The Hartree–Fock weight in triplet SeS, from energy moments

SeS has a bond of 2.05 Å, with z pointing from Se to S. Ĥ is the Coulomb Hamiltonian of 12 electrons (38 more are frozen) in 8 orbitals: 10σ² 11σ² 12σ² 5π⁴ 6π² of Hartree–Fock (ROHF) in cc-pVTZ, and the virtual combination closest to the STO-3G space. Its rounded integrals define a finite-basis problem, not the continuum one. Energies are in mEh, with totals counted from E(ROHF) = −2797.430 Eh. The spin-averaged Fock levels are 10σ −1027 (53% on S), 11σ −785 (53% on Se), 12σ −486, 5π −441 (54% on S), 6π −184 (55% on Se) and 13σ 258 (51% on S). Percentages are uncertified weights of orbitals on atoms and, below, of vectors in excitations i → a of the ROHF determinant (only the largest are listed).

ψ is the lowest of 96 ³A₂ states (in C₂v), with energy E₀. Bound w = |⟨Φ|ψ⟩|², for the ROHF determinant Φ, from its Lanczos coefficients a_k (diagonal) and b_k, which encode its energy moments, and a sharp floor under the second level. Bounds are rounded outwards. Widths are taken from the printed bounds; other table entries, intermediate steps and diagnostics use unrounded values.

As exceptions, (V/D)², the share of the variance and the share of the slack come from the printed numbers.

The second ³A₂ level (98% 5π → 6π), rounded down, is β = 57. A verified Cholesky factorization of Ĥ − β plus a rank-one term proves that only ψ lies below it (this step needs the whole matrix, and is not timed below). So w is Φ's whole weight below 57. These are the heaviest excitations in ψ, each with the norm V and mean energy D of its part of ĤΦ, and the first-order weight (V/D)² (all uncertified):
excitation | coupling V | energy D | (V/D)² | weight in ψ
5π² → 6π² | 72 | 300 | 0.058 | 0.024
12σ 5π → 6π 13σ | 143 | 746 | 0.037 | 0.022
12σ² → 13σ² | 90 | 936 | 0.0092 | 0.0049
10σ 5π → 6π 13σ | 58 | 1198 | 0.0023 | 0.0013
11σ → 13σ | 23 | 754 | 0.00093 | 0.0012

Their V² make up 83% of the variance, b₁² = 212.55². With a₁ = 0, Cantelli's inequality gives w ≥ 57²/(57² + 212.55²) ≈ 0.067. Next, a₂ = 1104.38, so the Ritz values are 552.19 ∓ √(552.19² + 212.55²) = −39.50 and 1143.88. As E₀ is below the first, averaging (Ĥ − 1143.88)² in Φ gives w ≤ (212.55² + 1143.88²)/1183.38² ≈ 0.967 (Gauss). For the other side, the pivots of the Lanczos matrix minus β start from d₁ = −57, with d₂ = 1104.38 − 57 + 212.55²/57 = 1840.0. Closing the chain with a* = β + b₂²/d₂ = 57 + 463.97²/1840.0 = 174.0 makes β an eigenvalue, with the levels −104, 57 and 1325.4 (Gauss–Radau) and the lowest eigenvector (1, −0.4895, 0.8169). No spectrum with these moments has less weight below β (Chebyshev–Markov–Stieltjes), so w ≥ 1/(1 + 0.4895² + 0.8169²) ≈ 0.524.

Repeating this for 10 steps (0.9 ms to find a_k and b_k), the lowest levels also enclose E₀ (Lehmann, Ritz). The last column uses the uncertified w = 0.94174:
k | a_k | b_k | d_k | a* | E₀ ≥ | E₀ ≤ | w ≥ | w ≤ | width/(1 − w)
1 | 0 | 213 | −57 | −736 | −792.6 | 0 | 0.067 | 1 | 16
2 | 1104 | 464 | 1840 | 174 | −104.1 | −39.4 | 0.524 | 0.967 | 7.6
3 | 1468 | 596 | 1294 | 331 | −56.1 | −44.8 | 0.829 | 0.954 | 2.1
4 | 1373 | 653 | 1042 | 466 | −49.2 | −46.0 | 0.907 | 0.949 | 0.72
5 | 1246 | 606 | 780 | 529 | −47.7 | −46.5 | 0.927 | 0.946 | 0.33
6 | 1180 | 476 | 651 | 405 | −47.17 | −46.81 | 0.9358 | 0.9429 | 0.12
7 | 1331 | 465 | 926 | 290 | −46.951 | −46.870 | 0.9402 | 0.9421 | 0.033
8 | 1411 | 684 | 1121 | 474 | −46.902 | −46.879 | 0.94139 | 0.94194 | 0.0094
9 | 1054 | 706 | 580 | 918 | −46.896 | −46.884 | 0.94155 | 0.94186 | 0.0053
10 | 1416 | 387 | 498 | 357 | −46.8917 | −46.8880 | 0.94164 | 0.94177 | 0.0022

At k = 3, 90% of the slack is in the lower bound, whose spectrum puts 0.13 at 57. The true second level has no weight, and the heaviest excited levels have 0.011 at 239 (86% 5π² → 6π²), 0.015 at 664 (49% 12σ 5π → 6π 13σ) and 0.013 at 962 (43% 12σ² → 13σ²), uncertified. Lowering β to 5 or −26 would leave w ≥ 0.605 or 0.183. Knowing E₀ = −46.89 would give Eckart's w ≥ 57/103.89 ≈ 0.548, and Gordon's w ≤ 1/(1 + (46.89/212.55)²) ≈ 0.954, and then [0.886, 0.947] at k = 2, [0.928, 0.944] at k = 3 and [0.9370, 0.9424] at k = 4.

Varying Se–S, with new orbitals each time:
Se–S | b₁ | a₂ | b₂ | β | w ≥ (Cantelli) | w at k = 2 | w later | heaviest excitation
1.80 Å | 190 | 1346 | 534 | 135 | 0.335 | [0.801, 0.982] | [0.9650, 0.9697] at k = 5 | 1.2% 5π² → 6π²
2.05 Å | 213 | 1104 | 464 | 57 | 0.067 | [0.524, 0.967] | [0.9402, 0.9421] at k = 7 | 2.4% 5π² → 6π²
2.40 Å | 240 | 871 | 413 | −24 | none | [0.081, 0.939] | [0.8783, 0.8803] at k = 9 | 5.4% 5π² → 6π²
2.80 Å | 266 | 731 | 395 | −93 | none | [0, 0.905] | [0.7652, 0.7671] at k = 12 | 11% 5π² → 6π²
3.30 Å | 292 | 655 | 395 | −160 | none | [0, 0.874] | [0.4981, 0.5022] at k = 18 | 20% 5π² → 6π²

So w falls at each step from 1.80 Å to 3.30 Å.